Quantum energy of a crystal with the face-centred cubic structure at T = 1/4

An infinite crystal has lattice vectors (0, 1, 1), (1, 0, 1) and (1, 1, 0), with A of mass 1 at (0, 0, 0). Each pair along a unit vector n has energy ½κ(n·(u − u′))² in its displacements, with κ = 3 at distance √2 and κ = 1 at distance 2. With ħ and Boltzmann's constant 1, bound W, the excess of the quantum over the classical mean energy per mode.

Bounds are rounded outwards (lower ones down, upper ones up), and the gaps between them come from the printed numbers.

W is the mean of g = T(y coth y − 1), y = 2√x, over the eigenvalues x = ω² of D, the matrix of force constants. As a sum of 2Tx/(x + ν²) over Matsubara frequencies ν, g(x) has derivatives of alternating sign. Since (a − b)² ≤ 2a² + 2b² for each spring, x is at most twice the highest ω² of one atom with the rest clamped, so x ≤ 28.

Each site has twelve springs of 3 and six springs of 1, so its own block of D has eigenvalues 14, 14, 14 and it adds to tr D² 3×14² + 12×9 + 6×1 = 702.

For k = 0, 1, …, the moments mₖ = ⟨xᵏ⟩ begin 1, 14, 234, 4394, 89257, 1910589, 42358362, 3848923911/4. The means of (28 − x)xᵏ begin 14, 158, 2158, 33775, 588607, 11138130.

A Gauss, Radau or Lobatto rule replaces the spectrum by a few weighted nodes with the same moments up to order K, fixing none, one or both ends of x's range as nodes. The others are the roots of a polynomial that is orthogonal under the weight which vanishes at those ends. The rule integrates a Hermite interpolant of g, whose remainder has one sign, so rules with a node at 0 give lower bounds and the others upper bounds.
K = 1: Lobatto gives (1/2) g(0) + (1/2) g(28), so W ≥ 1.197.
   Gauss gives g(14), so W ≤ 1.621.
K = 2: Radau gives (19/117) g(0) + (98/117) g(117/7), so W ≥ 1.502.
   Radau gives (98/117) g(79/7) + (19/117) g(28) ≈ 1.198 + 0.389, so W ≤ 1.587.
K = 3: Lobatto gives (656/7553) g(0) + 0.8066 g(1079/79) + (845/7931) g(28) ≈ 0 + 1.289 + 0.255, so W ≥ 1.544.
   Gauss, from the roots of 19x² − 559x + 3380, gives 0.55725 g(8.5053) + 0.4427 g(20.92) ≈ 0.67328 + 0.90174, so W ≤ 1.576.
K = 4: Radau, from the roots of 3380x² − 110701x + 789451, gives 0.03871 g(0) + 0.6287 g(10.49) + 0.3326 g(22.26) ≈ 0 + 0.861 + 0.701, so W ≥ 1.562.
   Radau, from the roots of 2624x² − 65943x + 339743, gives 0.4180 g(7.235) + 0.5265 g(17.90) + 0.05550 g(28) ≈ 0.458 + 0.982 + 0.133, so W ≤ 1.573.
K = 5: Lobatto, from the roots of 679486x² − 20113456x + 129463281, gives 0.027832 g(0) + 0.54677 g(9.4598) + 0.392352 g(20.1412) + 0.033043 g(28) ≈ 0 + 0.70416 + 0.78233 + 0.07916, so W ≥ 1.5656.
   Gauss, from the roots of 61114x³ − 2516496x² + 29423133x − 91598714, gives 0.19542 g(4.9726) + 0.55216 g(12.976) + 0.25242 g(23.228) ≈ 0.1691 + 0.8565 + 0.5452, so W ≤ 1.5708.

Gaps are relative to the last row's midpoint, W ≈ 1.57, and some odd K are skipped.
K | W ≥ | W ≤ | gap/W
6 | 1.5678 | 1.5702 | 0.15%
7 | 1.5686 | 1.5699 | 0.083%
8 | 1.56909 | 1.56971 | 0.039%
10 | 1.56939 | 1.56957 | 0.011%
12 | 1.569467 | 1.569517 | 0.0032%
These rules and 12 exact moments took 0.2 s. The Wigner–Kirkwood series begins 14/3 − 104/5 + 140608/945 − 816064/675 ≈ −1076, with growing terms. Over a range of T, K = 8 gives:
T | W ≥ | W ≤
1 | 0.938821 | 0.938822
1/2 | 1.327036 | 1.327063
1/4 | 1.56909 | 1.56971
1/8 | 1.6929 | 1.6946
1/16 | 1.7548 | 1.7571

The derivatives of √x alternate too, so the K = 12 rules put the zero-point energy per mode at 1.81853 ≤ ⟨ω⟩/2 ≤ 1.81925.